Energy bounds for the spin-½ Heisenberg chain with bonds from the substitution A → AB, B → BAAA

An infinite chain has spins Sₙ of length ½ (ħ = 1). A bond of type A adds Sₙ·Sₙ₊₁ to H, and one of type B adds −0.5 Sₙ·Sₙ₊₁. The letters are those of the infinite word that A → AB, B → BAAA generates. Bound the ground-state energy per site, e.

Bounds are rounded outwards (lower ones down, upper ones up). Gaps come from the printed bounds.

The word begins ABBAAABAAAABABABBAAAABAB. The letter counts transform by [[1, 3], [1, 1]], with leading eigenvalue 1 + √3, so A and B have frequencies (3 − √3)/2 and (−1 + √3)/2. Counting longer words in the substituted ones gives theirs likewise. Share each term equally among the windows of three spins that hold it. H is the sum of the windows' operators, so e is at least the mean of their lowest levels.

bonds | frequency | operator | lowest level
AA | (−1 + √3)/2 | 0.5 S₁·S₂ + 0.5 S₂·S₃ | −0.5
AB | 2 − √3 | 0.5 S₁·S₂ − 0.25 S₂·S₃ | −(1 + 2√7)/16 ≈ −0.3932
BA | 2 − √3 | −0.25 S₁·S₂ + 0.5 S₂·S₃ | −(1 + 2√7)/16 ≈ −0.3932
BB | (−5 + 3√3)/2 | −0.25 S₁·S₂ − 0.25 S₂·S₃ | −0.125

So e ≥ −0.4060.

On four spins equal shares give −0.4070. Shares may depend on the word, if they still add up along the chain. These optimized and rounded ones do better:

bonds | frequency | operator | lowest level
AAA | (−3 + 2√3)/2 | 0.3 S₁·S₂ + 0.4 S₂·S₃ + 0.3 S₃·S₄ | −(5 + 2√7)/20 ≈ −0.514575
AAB | (2 − √3)/2 | 0.3 S₁·S₂ + 0.6 S₂·S₃ − 0.2 S₃·S₄ | −0.508409
ABA | (9 − 5√3)/2 | 0.1 S₁·S₂ − 0.1 S₂·S₃ + 0.1 S₃·S₄ | −(1 + 2√7)/40 ≈ −0.157288
ABB | (−5 + 3√3)/2 | 0.1 S₁·S₂ − 0.3 S₂·S₃ | (1 − √13)/20 ≈ −0.130278
BAA | (2 − √3)/2 | −0.2 S₁·S₂ + 0.6 S₂·S₃ + 0.3 S₃·S₄ | −0.508409
BAB | (2 − √3)/2 | −0.2 S₁·S₂ + 0.8 S₂·S₃ − 0.2 S₃·S₄ | −(1 + 2√7)/10 ≈ −0.629150
BBA | (−5 + 3√3)/2 | −0.3 S₂·S₃ + 0.1 S₃·S₄ | (1 − √13)/20 ≈ −0.130278

So e ≥ −0.3922.

On five spins equal shares give −0.3927. These optimized and rounded ones do better:

bonds | frequency | operator | lowest level
AAAA | (−5 + 3√3)/2 | 0.15 S₁·S₂ + 0.35 S₂·S₃ + 0.35 S₃·S₄ + 0.15 S₄·S₅ | −0.46759
AAAB | (2 − √3)/2 | 0.15 S₁·S₂ + 0.35 S₂·S₃ + 0.55 S₃·S₄ − 0.2 S₄·S₅ | −0.58092
AABA | (9 − 5√3)/4 | 0.15 S₁·S₂ + 0.25 S₂·S₃ − 0.05 S₃·S₄ | −0.21508
AABB | (−5 + 3√3)/4 | 0.15 S₁·S₂ + 0.3 S₂·S₃ − 0.3 S₃·S₄ | −0.29002
ABAA | (7 − 4√3)/2 | 0.05 S₁·S₂ − 0.05 S₂·S₃ + 0.35 S₃·S₄ + 0.15 S₄·S₅ | −0.31615
ABAB | (2 − √3)/2 | 0.05 S₁·S₂ − 0.2 S₂·S₃ + 0.55 S₃·S₄ − 0.15 S₄·S₅ | −0.46849
ABBA | (−5 + 3√3)/2 | 0 | 0
BAAA | (2 − √3)/2 | −0.2 S₁·S₂ + 0.5 S₂·S₃ + 0.35 S₃·S₄ + 0.15 S₄·S₅ | −0.54855
BABA | (9 − 5√3)/4 | −0.05 S₁·S₂ + 0.4 S₂·S₃ − 0.1 S₃·S₄ | −(5 + 2√97)/80 ≈ −0.30872
BABB | (−5 + 3√3)/4 | −0.05 S₁·S₂ + 0.45 S₂·S₃ − 0.35 S₃·S₄ | −(1 + 2√217)/80 ≈ −0.38077
BBAA | (−5 + 3√3)/2 | −0.3 S₂·S₃ + 0.35 S₃·S₄ + 0.15 S₄·S₅ | −0.32040

So e ≥ −0.3802.

From above, cut the chain into blocks in symmetrized ground states, so that cut bonds average to zero. For example, open blocks have ground energies −0.750 for A, −0.125 for B, −1.616 for AAA, −1.094 for AAB, −1.521 for ABA, −0.908 for ABB and −0.866 for BAB. Optimized cuts give e ≤ −0.309 for blocks of up to 2 spins, −0.338 for 4, −0.3559 for 6, −0.3576 for 8, −0.3591 for 10, −0.3604 for 12 and −0.3611 for 14. With up to six, the main blocks are BAAAA (37% of the spins), ABABA (22%) and AAAA (18%). After 7 substitutions A and B become blocks of 896 and 1552 spins that tile the chain with the frequencies of A and B. On them, matrix-product states of bond dimension 16 have energies of at most −326.453 and −564.304, so the mean energy over the mean length gives e ≤ −0.36397.

In the optimized lower bounds below, each window may pass to the next any operator on their common spins, which can beat the shares printed above. A gap is the distance to −0.36397, as a fraction of |e| ≈ 0.36397.

spins | words | equal shares | gap | optimized | gap | time
3 | 4 | −0.4060 | 12% | −0.4060 | 12% | 0.1 s
4 | 7 | −0.4070 | 12% | −0.389 | 6.9% | 0.4 s
5 | 11 | −0.3927 | 7.9% | −0.379 | 4.1% | 0.9 s
6 | 15 | −0.389 | 6.9% | −0.3674 | 0.94% | 2 s
7 | 19 | −0.384 | 5.5% | −0.3651 | 0.31% | 4 s
8 | 22 | −0.382 | 5.0% | −0.36450 | 0.15% | 28 s

Hence −0.36450 ≤ e ≤ −0.36397. The lower bound comes from the optimized windows of eight spins in this table, by a separate certificate that is not printed.